Rydberg blockade on an 18-site patch of the maple-leaf lattice, at detuning Δ = 1

18 atoms sit on a triangular grid of spacing 1 (dots are empty):
   1   2   3   4   .
 5   6   7   8   .
   9   .  10  11  12
 .  13  14  15  16
   .  17  18   .   .
A radius of 1.9 blockades 58 pairs. No such pair may be doubly excited. In units of half the Rabi frequency, H = −Σ σˣᵢ − Δk on the allowed configurations, where k counts excited atoms and Δ = 1. Bound the lowest energy E₀.

Bounds, including those on Hψ/ψ, ⟨k⟩ and the cliques' levels, are rounded outwards (lower ones down, upper ones up). Widths come from the printed bounds.

Keeping the blockade only inside the cliques {1,2,5,6}, {3,4,7,8}, {9}, {10,13,14,18}, {11,12,15,16}, {17} enlarges the space, which can only lower the energy. Each clique is then a superatom whose drive grows as √size, with lowest level −(1 + √(1 + 4×4))/2 > −2.562 and −(1 + √(1 + 4×1))/2 > −1.619, so E₀ ≥ −4×2.562 − 2×1.619 = −13.486.

Off-diagonal elements are ≤ 0, so E₀ ≥ min Hψ/ψ for any ψ > 0 (Barta). The N(k) configurations with k excitations leave at most F(k) atoms free to be excited. Take ψ = 0.77ᵏ. Then Hψ/ψ (last column) is lowest for an excited set that leaves the most free:
k | N | such a set | its free atoms | F | −k/0.77 − k − 0.77F ≥
0 | 1 | {} | {1…18} | 18 | −13.86
1 | 18 | {4} | {1,2,5,6,9,10,12…18} | 13 | −12.31
2 | 95 | {4,12} | {1,2,5,6,9,10,13,14,17,18} | 10 | −12.3
3 | 173 | {2,4,9} | {10,12,15,16,17,18} | 6 | −11.52
4 | 100 | {4,10,12,17} | {1,2,5,9} | 4 | −12.28
5 | 10 | {2,4,9,10,12} | {17} | 1 | −12.27
6 | 1 | {2,4,9,10,12,17} | {} | 0 | −13.8
So this ψ gives E₀ ≥ −13.86. From above, ψ = 0.65ᵏ weights the rows by N×0.4225ᵏ ≈ 1, 7.61, 17.0, 13.0, 3.19, 0.135, 0.00569. The unrounded weights give ⟨k⟩ ≥ 2.244, so E₀ ≤ −(1 + 2/0.65)⟨k⟩ ≤ −9.14.

Now let ψ be any function of k. Barta gives E₀ ≥ −12.08 if every ratio r(k) = ψ(k+1)/ψ(k) has F(k)r(k) ≤ 12.08 − k − k/r(k−1). Rounding each down:
  r(0) = 12.08/18 → 0.6711
  r(1) = (12.08 − 1 − 1/0.6711)/13 → 0.7376
  r(2) = (12.08 − 2 − 2/0.7376)/10 → 0.7368
  r(3) = (12.08 − 3 − 3/0.7368)/6 → 0.8347
  r(4) = (12.08 − 4 − 4/0.8347)/4 → 0.8219
  r(5) = (12.08 − 5 − 5/0.8219)/1 → 0.9965
and finally 12.08 − 6 − 6/0.9965 ≈ 0.059 ≥ 0. This is a tridiagonal eigenproblem with squared off-diagonals (k+1)F(k) = 18, 26, 30, 24, 20, 6. Rayleigh's upper bound replaces F(k) by its mean (k+1)N(k+1)/N(k), giving 18, 2²×95/18 ≈ 21.1, 3²×173/95 ≈ 16.4, 4²×100/173 ≈ 9.25, 5²×10/100 ≈ 2.50, 6²×1/10 ≈ 3.60.

Barta's and Rayleigh's bounds, each optimized separately, with parameters counted after symmetry and widths relative to the 3.9975 that driving provably gains below −6:
  ψ(k), from the two tridiagonal eigenvalues (6 parameters): [−12.0782, −9.2581], 71%
  a factor per excited atom (18 parameters): [−12.0001, −9.9426], 51%
  × a function of k (23 parameters): [−10.9760, −9.9604], 25%
  × a factor per free atom (41 parameters, 0.1 s): [−10.2467, −9.9896], 6.4%
  × pair factors at distance 2 in the blockade graph (105 parameters, 0.9 s): [−10.0851, −9.9949], 2.3%
  eigenvector (all 398 configurations): [−9.9976, −9.9975]

Eigenvectors also give E₀ ≥ −9.1671 at Δ = 0.75 and −10.9911 at 1.25. By concavity in Δ, the ground state's ⟨k⟩ lies between 4(9.9975 − 9.1671) = 3.3216 and 4(10.9911 − 9.9975) = 3.9744.